A moment bootstrap for the Kondo–Hubbard model on the kagome lattice at n = 1

Spin-½ electrons move on an infinite two-dimensional lattice with sites A, B and C in each cell. Each site i also has a localized spin ½, labelled i′. Each cell's bonds, with the far end's cell offset in brackets, are A–B, A–C, B–C, B–A(1,0), C–A(0,1), B–C(1,−1). Each site has four bonds.

  H = −Σ_bonds t T_ij + Σ_sites [U d_i + J_K S_i·S_i′],

with T_ij = Σ_σ (c†_iσ c_jσ + h.c.), n_i = n_i↑ + n_i↓, d_i = n_i↑ n_i↓ and S_i the spin at i. Here t = 1, U = 3 and J_K = 3. There is n = 1 electron per site, and e is the ground-state energy per site. Which families of operators raise the lower bound on e most?

Bounds on e are rounded outwards (lower ones down, upper ones up). Gaps and percentages come from the rounded bounds.

For any operators O_a, the matrix ⟨O_a† O_b⟩ is positive semidefinite. The expectation values (moments) of a ground state averaged over the symmetries of H obey this. So the least energy of all symmetric moments that do, and that have the given density, is a lower bound, which a sum of squares certifies. Sites are named by position, so B10 is site B of cell (1,0). The equation of motion
  [c↑(A11), H] = −[c↑(B01) + c↑(C10) + c↑(B11) + c↑(C11)] + 3 n↓(A11) c↑(A11) + 1.5(S(A11′)·σ c(A11))↑
suggests which O to try, with σ the Pauli matrices.

Positive density matrices on single bonds, kept throughout, give e ≥ −3.7750. At that optimum the amplitudes g = ⟨c†_i↑ c_j↑⟩ around the unprimed orbital of a site have Σg² = 4 × 0.3989² ≈ 0.636, above Pauli's limit ⟨n↑⟩(1 − ⟨n↑⟩) = 0.500 × 0.500 ≈ 0.250. Operators are taken from windows: those of radius 0 and 1, counted in bonds, around the sites A01 B01 C01 A02 C10 A11 hold 6 and 15 sites. Taking as O every c_i and c†_i in the largest window gives −3.4474. That optimum has Σg² = 4 × 0.224² ≈ 0.201. The orbital is empty, spin up, spin down or doubly occupied with probabilities 0.062, 0.438, 0.438 and 0.062, for which Cauchy–Schwarz allows 0.438(√0.062 + √0.062)² ≈ 0.109, so no state has these moments. Adding b_iσ = (2n_i,−σ − 1)c_iσ and S_i′ c_i gives −2.6544.

Upper bounds come from trial states. Uncorrelated sites, filled at random so as to minimize just the on-site terms, have energy −2.25. A Fermi sea among frozen local spins (hardly any net spin) gives e ≤ −1.3579. Separate strips holding 5/6 of the bonds, in matrix-product states of bond dimension 120, give e ≤ −2.4824. A gap is the distance from a lower bound to −2.4824, relative to the energy −2.25 + 2.4824 = 0.2324 gained over the uncorrelated sites.

Each round now tries every remaining family and keeps the best. One-site operators fill the window of radius 1, and the others that of radius 0, which has 7 bonds. Here a pair i, j is a bond; a triple i, j, k is any three connected sites; l is two bonds from i; ñ_i = n_i − 1. Adjoints and all spin components are included, and an index may be primed. A ground state also has ⟨[H, O]⟩ = 0, which is tried for number-conserving O of low degree whose equation needs no new moments. Trials above a size limit were skipped. Each entry is the rise of the rounded lower bound, in percent of the distance 0.1720 from −2.6544 to the upper bound, and 0 stands for anything under 0.05.
family | new moments at first | round 1 | round 2 | round 3
{n_i, n_i², S_i S_i′, S_i, c†_i c_j} | 231 | 1.0 | 0 | not tried
{c_i c_i, c_i c_j} | 40 | 0 | 0 | not tried
ñ_i c_j | 105 | 1.0 | 1.0 | not tried
S_i c_j | 369 | 59.8 | kept | kept
c†_i c_j c_j | 106 | 0.3 | 0.3 | not tried
S_i S_j | 231 | 0 | 0 | not tried
c†_i c_j c_k | 800 | 0 | 1.5 | kept
S_i c_l | 568 | 0.1 | 0.9 | not tried
S_i S_l | 308 | 0 | 0 | not tried
⟨[H, O]⟩ = 0 | 0 | 0 | 0.1 | 0.1
Once S_i c_j is in, the gain from c†_i c_j c_k grows from 0% to 1.5%. Once S_i c_j is in, the gain from S_i c_l grows from 0.1% to 0.9%.

In the ladder each row adds to those above it. The last columns are some uncertified means at one optimum. Sums and limits use their unrounded values.
added | moments | largest matrix | seconds for this solve alone | lower bound | gap | S_i·S_i′ | d_i | T_ij | Σg² | its Cauchy–Schwarz limit
bonds only | 36 | 10 | <0.1 | −3.7750 | 556% | −0.346 | 0.151 | 1.596 | 0.636 | 0.211
c_i | 46 | 15 | <0.1 | −3.4474 | 415% | −0.614 | 0.062 | 0.896 | 0.201 | 0.109
{b_i, S_i′ c_i} | 115 | 45 | <0.1 | −2.6544 | 74% | −0.659 | 0.034 | 0.389 | 0.038 | 0.063
S_i c_j | 484 | 73 | 0.5 | −2.5515 | 30% | −0.671 | 0.040 | 0.329 | 0.027 | 0.074
c†_i c_j c_k | 1590 | 121 | 6 | −2.5490 | 29% | −0.672 | 0.040 | 0.326 | 0.027 | 0.073
⟨[H, O]⟩ = 0 | 1590 | 121 | 7 | −2.5488 | 29% | −0.670 | 0.041 | 0.331 | 0.027 | 0.075
A spin with four neighbours has Σ_j S_i·S_j ≥ −1.5. In the row 'bonds only', the unprimed orbital of a site holds a spin with probability 0.698, which allows −1.047, yet the sum is −1.407. The later rows respect this to 0.01 on that orbital.

From the bound −2.5488 after round 3, leaving out {b_i, S_i′ c_i} costs 0.4729; c_i costs 0.1555; S_i c_j costs 0.1048; c†_i c_j c_k costs 0.0026; ⟨[H, O]⟩ = 0 costs 0.0002.

The gap 0.0664 of the best bound splits among the terms of H by the difference of their uncertified means:
term | coefficient per site | mean in the bound | in the best trial state | part of the gap
S_i·S_i′ | 3 | −0.6696 | −0.6977 | −0.084
d_i | 3 | 0.0409 | 0.0307 | −0.031
T_ij | −2 | 0.3313 | 0.2408 | 0.181

Result: −2.5488 ≤ e ≤ −2.4824, a gap of 29%.